Stability against breakup of charges (−1, −2, +3, −1) of masses (2, 2, 1, 1)

Four point charges move in continuous three-dimensional space, with H = Σ pᵢ²/2mᵢ + Σᵢ<ⱼ qᵢqⱼ/rᵢⱼ and ħ = 1. Particles 1 to 4 have charges −1, −2, +3, −1 and masses 2, 2, 1, 1. E is the bottom of the spectrum, at zero total momentum. Labels such as 13 name groups of particles. Is there a bound state, and by how much?

All bounds are rounded outwards (lower ones down, upper ones up). Percentages come from the printed numbers and, except the first trial function's, are rounded down.

By the HVZ theorem the continuum starts at the lowest breakup into two fragments. A trial energy proves binding only against lower bounds on those. A fragment with no attraction counts as 0, and a pair with attraction −g/r and ν = 1/mᵢ + 1/mⱼ has −g²/(2ν). Triples are bounded below by a verified local energy (Barta) or by their pairs. Upper bounds come from Gaussians or from their own breakups. Rounded outwards:
13: g = 3, ν = 1.5, energy −3
23: g = 6, ν = 1.5, energy −12
34: g = 3, ν = 2, energy −2.25
123: [−12.671200, −12.645922], at least 5.3% below its pair 23
134: [−4.457920, −4.448025], at least 48% below its pair 13
234: [−12.416640, −12.389711], at least 3.2% below its pair 23

The breakups are:
fragments | their charges | energy
123 + 4 | 0, −1 | [−12.671200, −12.645922]
234 + 1 | 0, −1 | [−12.416640, −12.389711]
14 + 23 | −2, +1 | −12
134 + 2 | +1, −2 | [−4.457920, −4.448025]
13 + 24 | +2, −3 | −3
12 + 34 | −3, +2 | −2.25
124 + 3 | −4, +3 | 0
The lowest is 123 + 4.

A first trial function is exp(−Σ aᵢⱼrᵢⱼ²), with a₁₃ = 0.15, a₂₃ = 4.5, a₃₄ = 0.0043 and the rest zero. Its kinetic energy is (3/2)Σaν ≈ (3/2)(0.15 × 1.5 + 4.5 × 1.5 + 0.0043 × 2) ≈ 10.48. Each ⟨1/r⟩ is √(8/(πΩ)), where Ω is the pair's resistance in a network of conductances aᵢⱼ: Ω₁₂ = 6.889, Ω₁₃ = 6.667, Ω₁₄ = 239.2, Ω₂₃ = 0.2222, Ω₂₄ = 232.8, Ω₃₄ = 232.6. The potential energy is 2 × 0.6080 − 3 × 0.6180 + 0.1032 − 6 × 3.385 + 2 × 0.1046 − 3 × 0.1046 ≈ −20.95. The total, about −10.47, is 17% short of −12.671200.

Sums of such Gaussians, with every aᵢⱼ locally optimized as a random search adds terms, under a growing cap on their widths, give in ball arithmetic the upper bounds U. Margins are relative, and rounded down.
Gaussians | U | margin below −12.671200 | below −12.645922 (no proof) | seconds
1 | −10.6584 | −15.9% | −15.8% | 0.06
3 | −12.4006 | −2.14% | −1.94% | 0.2
8 | −12.5992 | −0.569% | −0.370% | 0.6
20 | −12.642813 | −0.225% | −0.0246% | 1.2
60 | −12.645763 | −0.201% | −0.00126% | 2.4
200 | −12.645907 | −0.200% | −1.19×10⁻⁴% | 11

The best U stays 1.5×10⁻⁵ above the fragments' upper bound, with ⟨r₁₄⟩ = 99 in the last trial state. So no binding is found, though these bounds don't exclude it. A separate splitting of H into triples gives E ≥ −12.733, so the binding energy is at most 0.0871.